Bounds on ground-state correlations in the t–J model on the two-leg ladder with flux π at n = 3/8

Spin-½ electrons move on an infinite one-dimensional lattice with sites A and B in each cell, and the operators c are projected so that no site is doubly occupied. Each cell's bonds, with the far end's cell offset in brackets, are of two types:
  α: A–A(1), with t = 1; B–B(1), with t = −1
  β (rungs): A–B, with t = 1
Each site has three bonds.

  H = Σ_bonds [−t T_ij + J(S_i·S_j − (1/4) n_i n_j)],

with T_ij = Σ_σ (c†_iσ c_jσ + h.c.), n_i = n_i↑ + n_i↓ and S_i the spin at i. Here J = 0.4. There are n = 3/8 electrons per site, or 3/4 per cell, and e is the ground-state energy per site. What can be proved about ⟨S(A0)·S(B0)⟩ and ⟨T(A0,A1)⟩ and about other local means, in any ground state averaged over the translations and point symmetries of H? Sites are named by position, so B1 is site B of cell 1.

Bounds and proved ranges are rounded outwards (lower ends down, upper ends up), and a tiny safety margin can shift even round values. Percentages and ratios come from the printed numbers.

Averaging also over spin rotations changes none of the means bounded here. The state's expectation values (moments) have the given density, and obey four more kinds of constraint. Minimizing and maximizing a mean over all symmetric moments that do so is a semidefinite program, whose dual certifies the range. Symmetries may change signs of c, so within a type a hopping on a bond of opposite t counts with a minus sign.

Positivity: ⟨O†O⟩ ≥ 0 for every O on one bond, and for all linear combinations of the following. Operators are taken from windows: those of radius 0 to 7, counted in bonds, around the site A0 hold 1, 4, 8, 12, 16, 20, 24 and 28 sites. The largest supplies c_i. That of radius 3 supplies S_i; n_i; c†_i c_j; c_i c_j; ñ_i c_j; S_i c_j; S_i S_j. Here a pair i, j is a bond; ñ_i = n_i − 2/3. Adjoints and all spin components are included. These involve 579 moments and give e ≥ −0.7506.

Energy: a ground state lies below every trial state. Uncorrelated sites, filled at random, have energy −27/1280. A Fermi sea with one fixed spin direction on each site (a net spin of 0.19 per site) gives e ≤ −0.7022. Matrix-product states of bond dimension 16, 40 and 100 give e ≤ −0.6941, −0.7027 and −0.7051. So the moments' energy is held below −0.7051.

Stationarity: ⟨[H, O]⟩ = 0 for every number-conserving O. A search among O of low degree gave four independent equations with no new moments, raising the bound to −0.7503.

Stability: the state is a ground state of H − μN for some chemical potential μ, so ⟨O†[H − μN, O]⟩ ≥ 0. This is imposed for linear combinations of one-site operators from the window of radius 3. Since μ is unknown, they have to conserve N. For Hermitian O it is the sum rule ⟨[O, [H, O]]⟩ ≥ 0:
  O = n(A0) gives ⟨T(A0,B0)⟩ + 2⟨T(A0,A1)⟩ ≥ 0;
  O = Sᶻ(A0) gives 0.25⟨T(A0,B0)⟩ − (4/15)⟨S(A0)·S(B0)⟩ + 0.5⟨T(A0,A1)⟩ − (8/15)⟨S(A0)·S(A1)⟩ ≥ 0.

The table has the proved ranges as constraints are added, and then as some are weakened again.
constraints | ⟨S(A0)·S(B0)⟩ | ⟨T(A0,A1)⟩ | seconds
single bonds and energy | −0.282 to 0.094 | 0.225 to 0.751 | <0.1
positivity and energy | −0.122 to 0.046 | 0.390 to 0.616 | 4
+ stationarity | −0.120 to 0.043 | 0.404 to 0.611 | 4
+ stability | −0.120 to 0.043 | 0.404 to 0.611 | 4
no energy ceiling | −0.282 to 0.086 | −0.001 to 0.614 | 3
no energy ceiling and no stability | −0.282 to 0.094 | −0.615 to 0.614 | 3
For ⟨S(A0)·S(B0)⟩, stationarity narrows the range by 3.0%. With no ceiling it is 2.3 times as wide. For ⟨T(A0,A1)⟩, stationarity narrows the range by 8.4%. With no ceiling it is 3.0 times as wide, and there stability cuts 50% of the range.

With all constraints, the proved ranges are these, beside uncertified values.
mean | bonds apart | proved range | best trial state | mean field
⟨T(A0,A1)⟩ | 1 | 0.404 to 0.611 | 0.499 | 0.496
⟨T(A0,B0)⟩ | 1 | 0.122 to 0.535 | 0.383 | 0.413
⟨T(A0,A2)⟩ | 2 | 0.151 to 0.524 | 0.318 | 0.225
⟨T(A0,B2)⟩ | 3 | −0.054 to 0.330 | 0.138 | 0.083
⟨T(A0,A3)⟩ | 3 | −0.149 to 0.359 | 0.142 | −0.032
⟨S(A0)·S(B0)⟩ | 1 | −0.120 to 0.043 | 0.014 | 0.025
⟨S(A0)·S(A1)⟩ | 1 | −0.071 to 0.030 | −0.012 | 0.020
⟨S(A0)·S(B1)⟩ | 2 | −0.142 to 0.120 | 0.009 | 0.035
⟨S(A0)·S(A2)⟩ | 2 | −0.152 to 0.138 | −0.042 | 0.032
⟨S(A0)·S(B2)⟩ | 3 | −0.167 to 0.165 | −0.022 | 0.035
⟨n(A0) n(A1)⟩ | 1 | 0.021 to 0.131 | 0.078 | 0.079
⟨n(A0) n(B0)⟩ | 1 | 0.024 to 0.190 | 0.102 | 0.098
⟨n(A0) n(A2)⟩ | 2 | 0.056 to 0.214 | 0.126 | 0.128
⟨n(A0) n(B1)⟩ | 2 | 0.064 to 0.216 | 0.138 | 0.141
⟨n(A0) n(A3)⟩ | 3 | 0.051 to 0.229 | 0.140 | 0.140
⟨n(A0) n(B2)⟩ | 3 | 0.056 to 0.224 | 0.139 | 0.139

The sign of the spin correlation is left open for ⟨S(A0)·S(B0)⟩, ⟨S(A0)·S(A1)⟩, ⟨S(A0)·S(B1)⟩, ⟨S(A0)·S(A2)⟩ and ⟨S(A0)·S(B2)⟩. The ranges exclude none of the mean-field values. The energy itself is known to 6.6% of the 0.6840 gained over the uncorrelated sites: −0.7503 ≤ e ≤ −0.7051.